Rydberg blockade on a line of 19, at detuning Δ = 0.5

19 atoms are numbered along a line, and atoms up to three places apart are blockaded. No such pair may be doubly excited. In units of half the Rabi frequency, H = −Σ σˣᵢ − Δk on the allowed configurations, where k counts excited atoms and Δ = 0.5. Bound the lowest energy E₀.

Bounds, including those on Hψ/ψ, ⟨k⟩ and the cliques' levels, are rounded outwards (lower ones down, upper ones up). Widths come from the printed bounds.

Keeping the blockade only inside the cliques {1,2,3,4}, {5,6,7,8}, {9,10,11,12}, {13,14,15,16}, {17,18,19} enlarges the space, which can only lower the energy. Each clique is then a superatom whose drive grows as √size, with lowest level −(0.5 + √(0.25 + 4×4))/2 > −2.266 and −(0.5 + √(0.25 + 4×3))/2 = −2, so E₀ ≥ −4×2.266 − 2 = −11.064.

Off-diagonal elements are ≤ 0, so E₀ ≥ min Hψ/ψ for any ψ > 0 (Barta). The N(k) configurations with k excitations leave at most F(k) atoms free to be excited. Take ψ = 0.58ᵏ. Then Hψ/ψ (last column) is lowest for an excited set that leaves the most free:
k | N | such a set | its free atoms | F | −k/0.58 − 0.5k − 0.58F ≥
0 | 1 | {} | {1…19} | 19 | −11.02
1 | 19 | {1} | {5…19} | 15 | −10.93
2 | 120 | {1,5} | {9…19} | 11 | −10.83
3 | 286 | {1,5,9} | {13…19} | 7 | −10.74
4 | 210 | {1,5,9,13} | {17,18,19} | 3 | −10.64
5 | 21 | {1,5,9,13,17} | {} | 0 | −11.13
So this ψ gives E₀ ≥ −11.13. From above, ψ = 0.5ᵏ weights the rows by N×0.25ᵏ ≈ 1, 4.75, 7.50, 4.47, 0.820, 0.0205. The unrounded weights give ⟨k⟩ ≥ 1.968, so E₀ ≤ −(0.5 + 2/0.5)⟨k⟩ ≤ −8.85.

Now let ψ be any function of k. Barta gives E₀ ≥ −10.79 if every ratio r(k) = ψ(k+1)/ψ(k) has F(k)r(k) ≤ 10.79 − 0.5k − k/r(k−1). Rounding each down:
  r(0) = 10.79/19 → 0.5678
  r(1) = (10.79 − 0.5 − 1/0.5678)/15 → 0.5685
  r(2) = (10.79 − 1 − 2/0.5685)/11 → 0.5701
  r(3) = (10.79 − 1.5 − 3/0.5701)/7 → 0.5753
  r(4) = (10.79 − 2 − 4/0.5753)/3 → 0.6123
and finally 10.79 − 2.5 − 5/0.6123 ≈ 0.12 ≥ 0. This is a tridiagonal eigenproblem with squared off-diagonals (k+1)F(k) = 19, 30, 33, 28, 15. Rayleigh's upper bound replaces F(k) by its mean (k+1)N(k+1)/N(k), giving 19, 2²×120/19 ≈ 25.3, 3²×286/120 ≈ 21.5, 4²×210/286 ≈ 11.7, 5²×21/210 ≈ 2.50.

Or each excited atom brings its own factor:
atoms | neighbours | factor | true occupation ≈
1, 19 | 1: {2,3,4} | 0.6 | 0.28
2, 18 | 2: {1,3,4,5} | 0.6 | 0.13
3, 17 | 3: {1,2,4,5,6} | 0.6 | 0.07
4, 16 | 4: {1,2,3,5,6,7} | 0.45 | 0.04
5, 15 | 5: {2,3,4,6,7,8} | 0.6 | 0.12
6, 14 | 6: {3,4,5,7,8,9} | 0.6 | 0.12
7, 13 | 7: {4,5,6,8,9,10} | 0.6 | 0.10
8, 12 | 8: {5,6,7,9,10,11} | 0.45 | 0.08
9, 11 | 9: {6,7,8,10,11,12} | 0.6 | 0.10
10 | 10: {7,8,9,11,12,13} | 0.6 | 0.11
Of the 657 configurations, none is worse than the first of these three:
  {4,8,12,16} excited, none free: −2 − 4/0.45 ≥ −10.889
  {2,6,10,14,18} excited, none free: −2.5 − 5/0.6 ≥ −10.834
  {1,5,9,13,17} excited, none free: −2.5 − 5/0.6 ≥ −10.834
So E₀ ≥ −10.889, against −11.13 with one factor.

Barta's and Rayleigh's bounds, each optimized separately, with parameters counted after symmetry and widths relative to the 6.5648 that driving provably gains below −2.5:
  ψ(k), from the two tridiagonal eigenvalues (5 parameters): [−10.7840, −8.8873], 29%
  a factor per excited atom (10 parameters): [−10.8238, −8.9997], 28%
  × a function of k (14 parameters): [−10.2074, −9.0141], 18%
  × a factor per free atom (23 parameters): [−9.2446, −9.0607], 2.8%
  × pair factors at distance 2 in the blockade graph (36 parameters, 0.2 s): [−9.1375, −9.0622], 1.1%
  eigenvector (all 657 configurations): [−9.0649, −9.0648]

Elsewhere ψ(k) gives [−3.94, −3.65] at Δ = −4, [−9.52, −7.92] at Δ = 0, [−15.51, −12.70] at Δ = 2 and [−100.75, −100.12] at Δ = 20. For large Δ the ends approach −5Δ − 15/Δ and −5Δ − 2.50/Δ.